Cutting a C₁₉H₁₁ radical with two pentagons and three hexagons into fragments: lower bounds in the Hubbard model

The molecule is C₁₉H₁₁, with the SMILES [CH]1C=Cc2ccc3c(cc4c5c(cccc53)C=C4)c21. Its 19 carbons, numbered in that order, have one π orbital each, and the 23 bonds are 1–2–…–16, 17–18, 1–19, 4–19, 7–16, 8–19, 10–18, 11–16 and 12–17. The Hamiltonian is H = −t Σ hᵢⱼ + U Σ nᵢ↑nᵢ↓, where hᵢⱼ = Σσ (c†ᵢσ cⱼσ + h.c.) hops along a bond. Here t = 1 and U = 4, so energies are in units of t.

We bound E₀, the lowest energy of this finite lattice model with 19 π electrons, using interacting pieces of at most six atoms.

Bounds are rounded outwards (lower ones down, upper ones up), unless marked “about”. Gaps and percentages come from the printed numbers.

From above, the best determinant found gives −9.871 and a matrix-product state of bond dimension 200 gives E₀ ≤ −12.355, with a hopping energy of −21.2. For a lower bound, put xᵢ = nᵢ − 1 and qᵢ = xᵢ²/2. Since Σxᵢ = 0, the on-site terms equal 4Σqᵢ, and any multiple μΣxᵢ can be subtracted. If H is cut into pieces, E₀ is at least the sum of their lowest eigenvalues, each taken over all electron numbers N and spins S (Anderson's bound).

Start with the bonds. Each term is shared equally among those of the 23 pieces that contain it. Here μ = 0. Like pieces share a row.

piece | how many | N, S | energy ≥
−h₁₂ + 2(q₁ + q₂) | 6 | 2, 0 | −1.2361
−h₁,₁₉ + 2q₁ + (4/3)q₁₉ | 10 | 2, 0 | −1.3334
−h₄,₁₉ + (4/3)(q₄ + q₁₉) | 7 | 2, 0 | −1.4416

So E₀ ≥ −6×1.2361 − 10×1.3334 − 7×1.4416 = −30.8418. The pieces' ground states disagree: ⟨q₄⟩ is 0.154 in {3, 4} but 0.171 in {4, 19} (the trial state has 0.129). Moving a little of a term to the piece where it contributes the higher energy raises the sum.

The next table tunes the shares, then adds a free-electron piece that spans the whole graph (its minimum is −Σ|one-electron levels|), and then lets overlapping pieces trade terms Sᵢ·Sⱼ, xᵢxⱼ and longer hops that cancel in the sum. Each entry has its own tuned μ.

pieces | how many | atoms in each | equal | tuned | free piece | trades | gap/hopping energy | seconds
bonds | 23 | 2 | −30.85 | −30.77 | −22.26 | −22.26 | 47% | 1.8
stars (an atom and its neighbours) | 19 | 3–4 | −18.13 | −15.74 | −15.74 | −15.58 | 15% | 2.4
connected triples | 35 | 3 | −20.34 | −18.57 | −17.89 | −17.66 | 25% | 8.6
pentagons and hexagons | 5 | 5–6 | −16.14 | −15.85 | −15.65 | −15.50 | 15% | 4.6
connected sets of four | 62 | 4 | −20.21 | −15.40 | −15.40 | −14.60 | 11% | 110
bonds with all their neighbours | 23 | 4–6 | −17.73 | −14.95 | −14.95 | −13.88 | 7.2% | 69

For the bonds with all their neighbours, the three steps remove 52%, 0% and 20% of the equal shares' gap. The connected sets of four end above the pentagons and hexagons, although the latter have up to six atoms. Without the free piece, the tuned bonds do worse than simply dropping U, which gives about −26.30.

Here is a whole certificate on the pentagons and hexagons, with the shares from the column “free piece” rounded. Here μ = −0.1. A piece's slack is its mean in the trial state less its bound.

piece | copies | N, S | energy ≥ | slack
−(h₁₂ + h₂₃) − 0.9(h₁,₁₉ + h₃₄) − 0.7h₄,₁₉ + 4(q₁ + q₂ + q₃) + 2.1q₄ + 2.3q₁₉ + 0.1(x₁ + x₂ + x₃) | 1 | 5, 1/2 | −2.554 | 0.391
−0.9(h₄₅ + h₆₇) − 0.2h₄,₁₉ − h₅₆ − 0.6(h₇₈ + h₈,₁₉) + 1.9q₄ + 4(q₅ + q₆) + 2.8(q₇ + q₈) + 1.7q₁₉ + 0.1(x₄ + x₅ + x₆ + x₇ + x₈ + x₁₉) | 1 | 6, 0 | −2.683 | 0.648
−0.2(h₇₈ + h₁₀,₁₁) − 0.6h₇,₁₆ − 0.7h₈₉ − 0.8h₉,₁₀ − 0.5h₁₁,₁₆ + 1.2(q₇ + q₈) + 4q₉ + 1.5q₁₀ + 1.6q₁₁ + 2.8q₁₆ + 0.1(x₉ + x₁₁) | 1 | 6, 0 | −1.929 | 0.697
−0.7(h₁₀,₁₁ + h₁₁,₁₂) − 0.9(h₁₀,₁₈ + h₁₂,₁₇) − h₁₇,₁₈ + 2.5q₁₀ + 2q₁₁ + 2.4q₁₂ + 4(q₁₇ + q₁₈) + 0.1(x₁₀ + x₁₂ + x₁₇ + x₁₈) − 0.1x₁₁ | 1 | 5, 1/2 | −2.395 | 0.539
−0.2(h₁₁,₁₂ + h₁₁,₁₆) − 0.9h₁₂,₁₃ − (h₁₃,₁₄ + h₁₄,₁₅) − 0.7h₁₅,₁₆ + 0.4q₁₁ + 1.6q₁₂ + 4(q₁₃ + q₁₄ + q₁₅) + 1.2q₁₆ + 0.1(x₁₁ + x₁₃ + x₁₄ + x₁₅ + x₁₆) | 1 | 6, 0 | −2.578 | 0.236
−0.1(h₁,₁₉ + h₃₄ + h₄₅ + h₄,₁₉ + h₆₇ + h₁₀,₁₁ + h₁₀,₁₈ + h₁₁,₁₂ + h₁₂,₁₃ + h₁₂,₁₇) − 0.2(h₇₈ + h₉,₁₀) − 0.4(h₇,₁₆ + h₈,₁₉) − 0.3(h₈₉ + h₁₁,₁₆ + h₁₅,₁₆) | 1 | free | −3.552 | 0.825

So E₀ ≥ −2.554 − 2.683 − 1.929 − 2.395 − 2.578 − 3.552 = −15.691. The slacks add up to 3.336, which is this certificate's gap, and 25% of that lies in the free piece. The best entry in the table of all the cuts gives −13.88 ≤ E₀ ≤ −12.355.